Ising model on the centred square lattice, with J₁, J₂, J₂′, J₃ and J₃′

The infinite centred square lattice consists of the integer points (x, y), of type A where x + y is even and B where it is odd, with metric R² = x² + y². Each site has a spin σ = ±1, and H = Σ J σᵢσⱼ, counting each pair once, with couplings labelled by symmetry class.

class | R² | example | pairs per site
1 | 1 | (0,0) to (1,0), A–B | 2
2 | 2 | (0,0) to (1,1), A–A | 1
2′ | 2 | (1,0) to (0,1), B–B | 1
3 | 4 | (0,0) to (2,0), A–A | 1
3′ | 4 | (−1,0) to (1,0), B–B | 1

Bound the ground-state energy per site, E₀, for (J₁, J₂, J₂′, J₃, J₃′) = (−5, 3, 3, 2, 1), (4, 4, −4, 2, −1), (6, −4, 3, −5, 4), (6, 5, 5, 4, 2) and (6, −1, 1, 4, 2).

With spatial averages C = ⟨σᵢσⱼ⟩, the energy per site is E = 2J₁C₁ + J₂C₂ + J₂′C₂′ + J₃C₃ + J₃′C₃′. An inequality that holds in every state of a small cluster can be averaged over all the cluster's symmetry images. That makes it a linear constraint on these moments in any configuration, periodic or not. Below, a, b, c, … are the values on a cluster's sites, in order, and brackets give the classes of their pairs. Each step adds a constraint that the last optimum violates, and minimizes E again. The steps were picked from a wider search, with the final certificate known.

For (−5, 3, 3, 2, 1), E = −10C₁ + 3C₂ + 3C₂′ + 2C₃ + C₃′. Term by term, E ≥ −19 at the moments (C₁, C₂, C₂′, C₃, C₃′) = (1, −1, −1, −1, −1).
On the right triangle a (0,0), b (1,0), c (0,1) [ab, ac in class 1; bc in 2′], ⟨(b+c−a)²⟩ = 3 − 4C₁ + 2C₂′ ≥ 1, as the sum is odd, so L₁ = 1 − 2C₁ + C₂′ ≥ 0. It was −2 at the last optimum; now linear programming gives E ≥ −13 at (1, −1, 1, −1, −1).
On the straight row a (0,0), b (1,0), c (2,0) [ab, bc in 1; ac in 3], (a−b+c)² ≥ 1 gives L₂ = 1 − 2C₁ + C₃ ≥ 0. It was −2; now E ≥ −9 at (1, −1, 1, 1, −1).
On (0,0), (1,0), (1,1) [ab, bc in 1; ac in 2], (a−b+c)² ≥ 1 gives L₃ = 1 − 2C₁ + C₂ ≥ 0. It was −2, but (0, −1, −1, −1, −1) still reaches −9.
On (0,0), (2,0), (1,1) [ac, bc in 2; ab in 3], (a+b+c)² ≥ 1 gives L₄ = 1 + 2C₂ + C₃ ≥ 0. It was −2; now E ≥ −7 at (1/3, −1/3, −1/3, −1/3, −1).
On (−1,0), (0,0), (1,0) [ab, bc in 1; ac in 3′], (a−b+c)² ≥ 1 gives L₅ = 1 − 2C₁ + C₃′ ≥ 0. It was −2/3; now E ≥ −19/3 at (1/3, −1/3, −1/3, −1/3, −1/3).
On the centred square a (0,−1), b (−1,0), c (0,0), d (1,0), e (0,1) [ac, bc, cd, ce in 1; ab, ad, be, de in 2′; ae, bd in 3′], ⟨(a+b−c+d+e)²⟩ = 5 − 8C₁ + 8C₂′ + 4C₃′ ≥ 1, so L₆ = 1 − 2C₁ + 2C₂′ + C₃′ ≥ 0. It was −2/3; now E ≥ −17/3 at (1/3, −1/3, −1/3, −1/3, 1/3).
On the centred square a (1,−1), b (0,0), c (1,0), d (2,0), e (1,1) [ac, bc, cd, ce in 1; ab, ad, be, de in 2; ae, bd in 3], ⟨(a+b−c+d+e)²⟩ = 5 − 8C₁ + 8C₂ + 4C₃ ≥ 1, so L₇ = 1 − 2C₁ + 2C₂ + C₃ ≥ 0. It was −2/3; now E ≥ −5 at (1/2, 0, 0, 0, 0).
The certificate is E + 5 = 2L₁ + (1/2)L₂ + (1/2)L₅ + (1/2)L₆ + (3/2)L₇, in which no term is negative. From above, a search of periodic cells suggests σ = −1 only where y ≡ 0, 1 mod 4 (8-site cell). Per cell 4 of 16, 4 of 8, 4 of 8, 4 of 8 and 4 of 8 pairs are antiparallel, which matches the optimum, so E₀ = −5.
Relative to the ordering energy (a uniformly random configuration’s energy minus this one’s), 5, the gap went 280%, 160%, 80%, 80%, 40%, 27%, 13%, 0, and dropping one constraint reopens it to 10% (L₁), 10% (L₂), 20% (L₆) or 13% (L₇). Dropping just L₅ costs nothing. For general couplings the multipliers are −J₁ − J₃ − J₃′ on L₁, (2J₃ − J₂)/2 on L₂, (J₃′ − J₁ − J₂′ − J₃)/2 on L₅, (J₁ + J₂′ + J₃ + J₃′)/2 on L₆ and J₂/2 on L₇. Varying J₃′ alone, the proof holds for 0 ≤ J₃′ ≤ 3. Below 0 the structure is beaten by σ = −1 only at (0,0), (1,0), (1,2), (1,3), with periods (2,2), (2,−2) (8-site 2×2 cell), with moments (0, 0, −1, −1, 1). Above 3 it is beaten by σ = −1 only where x − y ≡ 0, 3 mod 4 (4-site cell), with moments (0, 0, 0, −1, −1).

For (4, 4, −4, 2, −1), E = 8C₁ + 4C₂ − 4C₂′ + 2C₃ − C₃′. With L₁ to L₇, E ≥ −15 at (−1, −1, 1, 1, 1).
On the sites of L₃, (a+b+c)² ≥ 1 gives L₈ = 1 + 2C₁ + C₂ ≥ 0. It was −2; now E ≥ −11 at (−1, 1, 1, −1, 1).
On the sites of L₂, (a+b+c)² ≥ 1 gives L₉ = 1 + 2C₁ + C₃ ≥ 0. It was −2; now E ≥ −29/3 at (−1/3, −1/3, 1, −1/3, 1).
On the sites of L₇, ⟨(a+b+c+d+e)²⟩ = 5 + 8C₁ + 8C₂ + 4C₃ ≥ 1, so L₁₀ = 1 + 2C₁ + 2C₂ + C₃ ≥ 0. It was −2/3; now E ≥ −9 at (−1/2, 0, 1, 0, 1).
The certificate is E + 9 = 2L₈ + L₉ + L₁₀ + 4(1 − C₂′) + (1 − C₃′). Take σ = −1 only at (0,0), (1,1), (1,3), with periods (2,2), (2,−2) (8-site 2×2 cell). Per cell 12 of 16, 4 of 8, 0 of 8, 4 of 8 and 0 of 8 pairs are antiparallel, which matches the optimum, so E₀ = −9.
Relative to the ordering energy, 9, the gap went 67%, 22%, 7.4%, 0, and dropping one constraint reopens it to 22% (L₈), 22% (L₉) or 7.4% (L₁₀). The simpler choice of σ = +1 on type A and σ = −1 on type B has moments (−1, 1, 1, 1, 1), so the certificate's nonzero term is L₁₀ = 2, and it lies 2 above the lower bound.

For (6, −4, 3, −5, 4), E = 12C₁ − 4C₂ + 3C₂′ − 5C₃ + 4C₃′. With L₁ to L₁₀, E ≥ −28 at (−1, 1, −1, 1, −1).
On the sites of L₅, (a+b+c)² ≥ 1 gives L₁₁ = 1 + 2C₁ + C₃′ ≥ 0. It was −2; now E ≥ −20 at (−1, 1, −1, 1, 1).
On the sites of L₁, (a+b+c)² ≥ 1 gives L₁₂ = 1 + 2C₁ + C₂′ ≥ 0. It was −2; now E ≥ −31/2 at (−1/4, 1, −1/2, 1, −1/2).
On (−1,0), (1,0), (0,1) [ac, bc in 2′; ab in 3′], (a+b+c)² ≥ 1 gives L₁₃ = 1 + 2C₂′ + C₃′ ≥ 0. It was −1/2; now E ≥ −46/3 at (−1/3, 1, −1/3, 1, −1/3).
On the sites of L₆, ⟨(a+b+c+d+e)²⟩ = 5 + 8C₁ + 8C₂′ + 4C₃′ ≥ 1, so L₁₄ = 1 + 2C₁ + 2C₂′ + C₃′ ≥ 0. It was −2/3; now E ≥ −15 at (−1/2, 1, 0, 1, 0).
The certificate is E + 15 = (7/2)L₁₁ + 2L₁₂ + (1/2)L₁₄ + 4(1 − C₂) + 5(1 − C₃). Take σ = −1 only at (1,0), (1,2), (0,3), with periods (2,2), (2,−2) (8-site 2×2 cell). Per cell 12 of 16, 0 of 8, 4 of 8, 0 of 8 and 4 of 8 pairs are antiparallel, which matches the optimum, so E₀ = −15.
Relative to the ordering energy, 15, the gap went 87%, 33%, 3.3%, 2.2%, 0, and dropping one constraint reopens it to 47% (L₁₁), 13% (L₁₂) or 2.2% (L₁₄). As C₁ = −1/2 + (1/4)L₁₁ + (1/2)L₁₂ − (1/4)L₁₄, any configuration within ε of E₀ has −1/2 − (1/2)ε ≤ C₁ ≤ −1/2 + (1/4)ε.

For (6, 5, 5, 4, 2), E = 12C₁ + 5C₂ + 5C₂′ + 4C₃ + 2C₃′. With L₁ to L₁₄, E ≥ −7 at (0, 0, −1, −1, 1).
The certificate is E + 7 = L₉ + (5/2)L₁₀ + (5/2)L₁₄ + (1/2)(1 + C₃) + (1/2)(1 − C₃′). Take σ = −1 only at (0,0), (1,0), (1,2), (1,3), with periods (2,2), (2,−2) (8-site 2×2 cell). Per cell 8 of 16, 4 of 8, 8 of 8, 8 of 8 and 0 of 8 pairs are antiparallel, which matches the optimum, so E₀ = −7.
Relative to the ordering energy, 7, dropping one constraint reopens the gap to 7.1% (L₉), 14% (L₁₀) or 9.5% (L₁₄). For general couplings the multipliers are (2J₁ − J₂ − J₂′)/2 on L₉, J₂/2 on L₁₀, J₂′/2 on L₁₄, (J₂′ + 2J₃ − 2J₁)/2 on (1 + C₃) and (J₂′ − 2J₃′)/2 on (1 − C₃′). Varying J₃′ alone, the proof holds for J₃′ ≤ 5/2. Above 5/2 the structure is beaten by σ = −1 only where x − y ≡ 0, 3 mod 4 (4-site cell), with moments (0, 0, 0, −1, −1).

For (6, −1, 1, 4, 2), E = 12C₁ − C₂ + C₂′ + 4C₃ + 2C₃′. With L₁ to L₁₄, E ≥ −7 at (−1/2, 1, 0, 0, 0).
On the sites of L₄, (a+b−c)² ≥ 1 gives L₁₅ = 1 − 2C₂ + C₃ ≥ 0. It was −1; now E ≥ −13/2 at (−1/2, 1/2, 0, 0, 0).
The certificate is E + 13/2 = (7/2)L₉ + (7/4)L₁₁ + (1/2)L₁₂ + (1/4)L₁₄ + (1/2)L₁₅. Take σ = −1 only where 7x − y ≡ 0, 1, 3, 6, 8, 11, 13, 14 mod 16 (16-site cell). Per cell 24 of 32, 4 of 16, 8 of 16, 8 of 16 and 8 of 16 pairs are antiparallel, which matches the optimum, so E₀ = −13/2.
Relative to the ordering energy, 13/2, the gap went 7.7%, 0, and dropping one constraint reopens it to 33% (L₉), 54% (L₁₁), 7.7% (L₁₂), 2.6% (L₁₄) or 7.7% (L₁₅). The simpler choice of σ = −1 only where 5x − y ≡ 0, 1, 3, 5, 6, 9 mod 12 (12-site cell) has moments (−1/3, 1/3, 0, −1/3, −1/3), so the certificate's nonzero term is L₁₂ = 1/3, and it lies (1/2)·(1/3) = 1/6 above the lower bound.

The searches whose results were kept took 0.6 s.